A three-state model of the C2–O3 π bond order in divinyl ether, bounded by hand

Divinyl ether, C₄H₆O, is the planar all-trans zigzag CH₂–CH–O–CH–CH₂, numbered 1 to 5 in that order. Its chain bonds lie in the yz plane at ±30° to +y, with the even atoms towards +z, and all its angles are 120°. Its bonds, and their symmetric copies, are C1–C2 = 1.34, C2–O3 = 1.36 and C–H = 1.09 Å. Take the Coulomb Hamiltonian Ĥ of 6 π electrons (32 more are frozen) in 5 orbitals: π₁² π₂² π₃² of Hartree–Fock (RHF) in cc-pVDZ, and the 2 virtual π combinations closest to the STO-3G space. A is the C2–O3 π bond order, ½(u†v + v†u) summed over spin, for their atomic p_x orbitals u and v, averaged over its C₂v images. Atomic orbitals are the valence STO-3G functions, projected on the active orbitals and Löwdin-orthogonalized.

Keep only the RHF determinant Φ and the normalized parts π₂ π₃ → π₄ π₅ of ĤΦ and π₃ → π₅ of AΦ. In that order, rounding defines a finite model. With rows separated by semicolons, the energy above Φ's, in 0.01 Eh, is
H = [0, 12, 0; 12, 111, −5; 0, −5, 46],
and A = 0.3022 + 0.01B, with
B = [0, 0, 23; 0, 0, 0; 23, 0, 0].
Enclose ⟨B⟩ in the lowest eigenvector ψ of H, whose eigenvalue is E₀. Bounds are rounded outwards.

The bounds on s² and 2sΔ, and the second proof's energy U, are rounded up before they are used. Widths and the percentage come from the printed numbers.

Without its first row and column, H has Gershgorin discs that start at 111 − 5 = 106 and 46 − 5 = 41. By interlacing, its second eigenvalue is at least β = 41. The discs of B give −23 ≤ B ≤ 23. A trial vector with mean energy U and variance σ² is within an angle of ψ whose sine s obeys s² ≤ σ²/(σ² + (β − U)²). If B has mean b and variance Δ² in it, splitting ψ along and across it gives b − 2sΔ − s²(b + 23) ≤ ⟨B⟩ ≤ b + 2sΔ + s²(23 − b).

Φ itself has U = b = 0, σ² = 12² = 144 and Δ² = 23² = 529. So s² ≤ 144/(144 + 41²) ≈ 0.0790, 2sΔ ≤ 13.0, and ⟨B⟩ lies in [−15, 15].

First-order perturbation theory gives (1, −12/111, 0/46), and 20 times that rounds to v = (20, −2, 0). Then v·v = 404, Hv = (−24, 18, 10) and Bv = (0, 0, 460), so U = −516/404 ≈ −1.277228, σ² = 1000/404 − U² ≈ 0.84394, b = 0/404 ≈ 0.000 and Δ² = 211600/404 − b² ≈ 523.8. So s² ≤ 0.84394/(0.84394 + 42.277²) ≈ 0.000472, 2sΔ ≤ 0.995, and ⟨B⟩ lies in [−1.1, 1.1].

Correcting each entry but the first by its residual over H_ii − U gives (20, −2 − 15.4/112.3, −10/47.3), and 5 times that rounds to v = (100, −11, −1). Then v·v = 10122, Hv = (−132, −16, 9) and Bv = (−23, 0, 2300), so U = −13033/10122 ≈ −1.2875914, σ² = 17761/10122 − U² ≈ 0.096801, b = −4600/10122 ≈ −0.454 and Δ² = 5290529/10122 − b² ≈ 522.5. So s² ≤ 0.096801/(0.096801 + 42.288²) ≈ 5.42×10⁻⁵, 2sΔ ≤ 0.337, and ⟨B⟩ lies in [−0.80, −0.11].

Correcting each entry but the first by its residual over H_ii − U gives (100, −11 + 30.2/112.3, −1 − 7.7/47.3), and 5 times that rounds to v = (500, −54, −6). Then v·v = 252952, Hv = (−648, 36, −6) and Bv = (−138, 0, 11500), so U = −325908/252952 ≈ −1.28841836, σ² = 421236/252952 − U² ≈ 0.0052585, b = −138000/252952 ≈ −0.546 and Δ² = 132269044/252952 − b² ≈ 522.6. So s² ≤ 0.0052585/(0.0052585 + 42.288²) ≈ 2.95×10⁻⁶, 2sΔ ≤ 0.0786, and ⟨B⟩ lies in [−0.63, −0.46].

A second proof needs no gap. If H + λB − L is positive, its mean in ψ gives λ⟨B⟩ ≥ L − E₀ ≥ L − U, with U = −1.28841 from the last v. Each L is just under the lowest eigenvalue of H + λB, found numerically, at the best of 12 round λ of each sign. For λ = 0.002 and L = −1.28956 that matrix is [1.28956, 12, 0.046; 12, 112.28956, −5; 0.046, −5, 47.28956]. Eliminating from the last row up, exactly but shown rounded, leaves [1.289515, 12.004864; 12.004864, 111.760902], and finally 1.289515 − 12.004864²/111.760902 ≈ 6×10⁻⁶. All pivots are positive, so ⟨B⟩ ≥ (−1.28956 + 1.28841)/0.002 = −0.575.

For λ = −0.002 and L = −1.2875 that matrix is [1.2875, 12, −0.046; 12, 112.2875, −5; −0.046, −5, 47.2875]. Eliminating from the last row up, exactly but shown rounded, leaves [1.287455, 11.995136; 11.995136, 111.758819], and finally 1.287455 − 11.995136²/111.758819 ≈ 1×10⁻⁵. All pivots are positive, so ⟨B⟩ ≤ (−1.2875 + 1.28841)/(−0.002) = −0.455.

The second proof's interval is 1.4 times narrower than the first proof's best. Together they put ⟨B⟩ in [−0.575, −0.46], and this model's ⟨A⟩ in [0.29645, 0.2976]. Diagonalization (uncertified) gives E₀ = −1.28848, a second eigenvalue of 45.6 against β = 41, and ⟨B⟩ = −0.516, of whose size the width is 22%. With all ¹A₁ states of these orbitals, ⟨A⟩ would be 0.295; the bounds cover neither the truncation nor the rounding.